Relaxation rate of a birth–death process with cooperative self-activation

A count n = 0, 1, 2, … rises by one at rate b(n) = 1 + 8n²/(n² + 16) (inflow + cooperative self-activation) and falls by one at rate d(n) = 0.2n(n − 1) + 16n/(n + 6) (pairwise competition + Michaelis–Menten removal). Bound the generator's gap Δ, with no cut-off on n.

Bounds are rounded outwards (lower ones down, upper ones up), and the constant B in Hardy's inequality is rounded up. Percentages come from the printed bounds.

For any observable f, the differences f(n+1) − f(n) decay under a tridiagonal matrix whose row n is −d(n), a(n) = b(n) + d(n+1), −b(n+1). Constants drop out, so its lowest level is Δ. A positive trial vector with successive ratios v(n) gives Chen's Barta-type bound Δ ≥ inf κ(n), κ = a(n) − d(n)/v(n−1) − b(n+1)v(n).
With v = 1, κ = (2n⁷ + 30n⁶ + 202n⁵ + 1570n⁴ + 3828n³ + 8320n² − 23872n + 103680)/[5(n + 7)(n + 6)(n² + 2n + 17)(n² + 16)], and runs 1.82, 0.985, 64/75, 86/75, 1.59, 2.07, …. Its least value is at n = 2, so Δ ≥ 64/75.

From π(n+1)/π(n) = b(n)/d(n+1), the equilibrium π runs 0.593, 0.259, 0.087, 0.035, 0.015, 0.0067, 0.0028, …, with median 0. Hardy's inequality gives Δ ≥ 1/(4B), where B is the largest product of a tail's probability and the resistance Σ1/(πb) between it and the median. From the unrounded π, the largest is 0.4070 × 1.686 for n ≥ 1. So Δ ≥ 1/(4 × 0.687) ≥ 0.363.

To force κ ≥ x, take p(n) = b(n+1)v(n) from the pivots p(n) = a(n) − x − b(n)d(n)/p(n−1):
n | b | d | a | p at x = 1.33, rounded down | at 1.35, up
0 | 1 | 0 | 23/7 | 1.95 | 1.94
1 | 25/17 | 16/7 | 499/85 | 2.81 | 2.79
2 | 2.6 | 4.4 | 137/15 | 3.73 | 3.69
3 | 3.88 | 98/15 | 12.68 | 4.55 | 4.47
4 | 5 | 8.8 | 179/11 | 5.27 | 5.08
5 | 241/41 | 124/11 | 815/41 | 5.97 | 5.49
6 | 85/13 | 14 | 1531/65 | 6.89 | 5.54
7 | 457/65 | 1106/65 | 2491/91 | 8.68 | 4.43
8 | 7.4 | 712/35 | 31.4 | – | −3.93
As p(7) ≥ b(8), continue with v = 1. Then κ(8 + j) − 1.33 ≥ (40j⁷ + 2707j⁶ + 78221j⁵ + 1264887j⁴ + 12404299j³ + 73575686j² + 241799120j + 333535200)/[100(j + 14)(j + 15)(j² + 18j + 97)(j² + 16j + 80)] ≥ 0, so Δ ≥ 1.33. The pivot −3.93 shows that a finite block has a level at or below 1.35, so Δ ≤ 1.35.

The same two tests, with x optimized:
pivots kept | tail v | Δ ≥ | Δ ≤ | width over the best upper bound | seconds
2 | 21/20 | 0.868 | 2.34 | 110% | 0.3
4 | 1 | 1.272 | 1.64 | 27% | 0.3
6 | 1 | 1.320 | 1.410 | 6.7% | 0.4
7 | 1 | 1.3335 | 1.369 | 2.6% | 0.3
9 | 1 | 1.34061 | 1.3443 | 0.28% | 0.3
11 | 1 | 1.34123 | 1.34147 | 0.018% | 0.3
13 | 1 | 1.34127 | 1.34129 | 0.0015% | 0.3

So 1.34127 ≤ Δ ≤ 1.34129, a width of 0.0015% of the upper bound. Hardy reaches 27% of that bound, and v = 1 reaches 64%. The test function n has ⟨b⟩/Var n ≈ 1.480/1.086, about 1.02 times that bound (uncertified).